Hydrogen in a hard sphere with a magnetic field

In atomic units and without spin, H = ½(p + A)² − 1/r, with A = (−y, x, 0), in the continuum ball r < 2, with ψ = 0 at its wall. Enclose E, the lowest level with L_z = −1 and even parity in z. Levels are counted within that sector.

Bounds are rounded outwards (lower ones and floors down, upper ones up). Gaps come from the printed numbers.

Split off U = 0.5(x² + y²), which is at least 0 in the ball. The rest, including L_z, separates, and local energies bound its first levels:
level | orbital | at least
1 | 2p | 0.576
2 | 4f | 4.342
3 | 3p | 5.269

Try f = r(2 − r)Y(1, −1), where Y(ℓ, m) are normalized spherical harmonics with Condon–Shortley signs.
  (x² + y²)Y(1, −1) = r²[(4/5)Y(1, −1) − (2√14/35)Y(3, −1)], and ⟨r²⟩ = 5/3.
With ⟨½p²⟩ = 21/8 and ⟨1/r⟩ = 7/8, E ≤ 2.625 − 0.875 − 1 + 2/3 ≤ 1.417, and the variance is 2.991. Temple's bound E ≥ ⟨H⟩ − variance/(ρ − ⟨H⟩) needs a floor ρ under level 2 but above ⟨H⟩, and 4.342 is one.

To raise it, replace U by sU, so that every level rises with s. A floor ρ for one level then stays valid at larger s. There, each negative root of (H − ρ)v = μ(H − ρ)²v in a basis gives a floor ρ + 1/μ for one of the levels below (Lehmann). With 56 polynomials, and each s chosen beforehand from their Ritz values:
s | floor used | new floors, from level 1 | seconds, given the matrices
1 | 5.269 for level 3 | 1.113, 4.826 | 0.003
With ρ = 4.826 as the floor for level 2, the single function f gives about 1.4167 − 2.991/3.409, so E ≥ 0.53. Two orthogonal functions, each normalized, do better:
function | row of H | row of H² | coefficient
r(2 − r)Y(1, −1) | 1.4167, 1.2781 | 4.9985, 17.1949 | 5
r(2 − r)(r − 5/4)Y(1, −1) | 1.2781, 6.6827 | 17.1949, 82.3359 | −1
That mixture has ⟨H⟩ ≈ 29.3192/26 ≈ 1.1277, ⟨H²⟩ ≈ 35.3494/26 ≈ 1.3596 and variance 0.0879, so 1.103 ≤ E ≤ 1.128.

Lehmann's lower bound is Temple's for the best mixture. Here it and Ritz's upper bound use polynomials in r, x, y and z that vanish at the wall, and Δ ≈ 3.71 is the distance to level 2.
degree | functions | Lehmann from 4.342 | Lehmann from 4.826 | Ritz | gap/Δ | seconds, given the matrices
2 | 1 | 0.3 | 0.53 | 1.42 | 0.24 | 0.004
3 | 2 | 1.100 | 1.103 | 1.123 | 0.0054 | 0.004
4 | 4 | 1.100 | 1.104 | 1.118 | 0.0038 | 0.004
5 | 6 | 1.11349 | 1.11359 | 1.11393 | 9.2e-5 | 0.004
6 | 9 | 1.11378 | 1.113829 | 1.113892 | 1.7e-5 | 0.004
8 | 16 | 1.11388102 | 1.11388107 | 1.11388123 | 4.3e-8 | 0.004

The best function has ⟨x² + y²⟩ ≈ 1.03 (f has 1.33), and its largest weights are 0.9981 on Y(1, −1), 0.0018 on Y(3, −1) and 1.4e-6 on Y(5, −1) (uncertified).

Scaling the applied field:
factor | steps in s | level 2's floor before | after | lower | upper
0.1 | 0 | 5.242 | 5.242 | 1.48163 | 1.48164
0.3 | 0 | 5.042 | 5.042 | 1.32641 | 1.32642
0.7 | 0 | 4.642 | 4.642 | 1.14555 | 1.14556
1 | 1 | 4.342 | 4.826 | 1.11388 | 1.11389
1.3 | 1 | 4.042 | 4.831 | 1.15838 | 1.15839